Four bosons in a row of four wells, in one dimension

Four bosons (ħ = m = 1) move in the continuum on the whole line, in the potential v(x) = −6 exp(−(x + 3)²/0.5625) − 6 exp(−(x + 1)²/0.5625) − 6.5 exp(−(x − 1)²/0.5625) − 6 exp(−(x − 3)²/0.5625). They have the softened dipolar repulsion w(r) = 0.5/(r² + 0.5625)^(3/2). E is the lowest level, and E′ the second level.

Bounds, including those on v, orbital energies and Onsager's cost, are rounded outwards (lower ones down, upper ones up). Gaps come from the printed numbers.

Cutting the line at ±7 with Neumann conditions can only lower E, and v ≥ −0.001 outside. With one, two, three or four particles out there, their repulsion dropped and the rest bounded as below, the energy is at least −12.919 − 0.001 = −12.920, −8.828 − 2 × 0.001 = −8.830, −4.593 − 3 × 0.001 = −4.596 or −4 × 0.001 = −0.004. So a lower bound for |x| < 7 holds on the whole line, up to −12.920.

Inside the cuts, orbitals 1 to 4 have energies of at least −4.593, −4.228, −4.058, −3.949. Dropping w gives E ≥ −4 × 4.593 = −18.372.

Onsager: w is positive definite, so the four particles with countercharges 0.6, 0.8, 1.1 and 0.6 at −3, −1, 1 and 3 have energy ≥ 0, self-terms included. In place of their repulsion, v gains 0.6w(|x + 3|) + 0.8w(|x + 1|) + 1.1w(|x − 1|) + 0.6w(|x − 3|), at a cost of ½(4 + 0.6² + 0.8² + 1.1² + 0.6²)w(0) + 2.02w(2) + 1.14w(4) + 0.36w(6) ≤ 4.007. The new levels inside the cuts give E ≥ −4 × 3.635 − 4.007 = −18.547, worse than dropping w.

A preliminary trial state gives E ≤ −16.86. Bazley's inequality w ≥ P[P(w + c)⁻¹P]⁻¹P − c holds for any projection P and shift c > 0. If P keeps the orbital products with energy under the cutoff −16.86 + 6c, all others stay at or above −16.86, and a finite matrix gives the bound. Projected singly, the pairs in the orbitals (1,1,1,1), even or odd under exchange, would trade means for harmonic means:
pair | number | ⟨w⟩ | 1/⟨1/(w + 0.05)⟩ − 0.05
(1,1) even | 6 | 0.619 | 0.255
First order is about −18.372 + 6 × 0.619 ≈ −14.658. The cutoff −16.56 keeps 22 states and gives −17.033. The best trial state's main configurations in the first eight orbitals have these uncertified weights.
orbitals | energy | in that matrix's lowest state | in the best trial state
(1,1,2,3) | −2 × 4.593 − 4.228 − 4.058 = −17.472 | 0.2903 | 0.2725
(1,1,1,2) | −3 × 4.593 − 4.228 = −18.007 | 0.2238 | 0.1858
(1,2,2,3) | −4.593 − 2 × 4.228 − 4.058 = −17.107 | 0.1001 | 0.0941
(1,1,1,3) | −3 × 4.593 − 4.058 = −17.837 | 0.1037 | 0.0795
(1,1,4,4) | −2 × 4.593 − 2 × 3.949 = −17.084 | 0.0693 | 0.0729
(1,2,2,2) | −4.593 − 3 × 4.228 = −17.277 | 0.0558 | 0.0627
(1,1,2,2) | −2 × 4.593 − 2 × 4.228 = −17.642 | 0.0493 | 0.0415
all others | – | 0.1077 | 0.1910

Rayleigh–Ritz with walls at ±7 gives upper bounds, and gaps are relative to w's effect, 1.50.
c | cutoff | Neumann states | lower | upper | gap | time
0.05 | −16.56 | 22 | −17.04 | −16.80 | 16% | 30 ms
0.5 | −13.86 | 65 | −16.908 | −16.862 | 3.1% | 30 ms
1 | −10.86 | 241 | −16.881 | −16.867 | 0.93% | 60 ms
2 | −4.86 | 1285 | −16.8710 | −16.8688 | 0.15% | 0.69 s
So −16.8710 ≤ E ≤ −16.8688. The trial state has ⟨Σw⟩ ≈ 0.588 and largest natural occupations 2.719, 0.738, 0.336, 0.206, with 0.94, 0.91, 1.28 and 0.87 particles nearest to x = −3, −1, 1 and 3.

The same method encloses the other states.
state | bound without w (inside the cuts) | main orbitals and weight | lower | upper | minus E
second level | −18.007 | (1,1,2,2), 40% | −16.5455 | −16.5402 | [0.3233, 0.3308]
third level | −17.837 | (1,1,2,2), 22% | −16.4238 | −16.4188 | [0.4450, 0.4522]

Other repulsions give:
w | E | E′ − E
0.05/(r² + 0.5625)^(3/2) | [−18.03177, −18.03107] | [0.25045, 0.25168]
0.125/(r² + 0.5625)^(3/2) | [−17.6626, −17.6603] | [0.1855, 0.1900]
0.25/(r² + 0.5625)^(3/2) | [−17.2864, −17.2822] | [0.1821, 0.1909]
0.75/(r² + 0.5625)^(3/2) | [−16.6343, −16.6309] | [0.5429, 0.5943]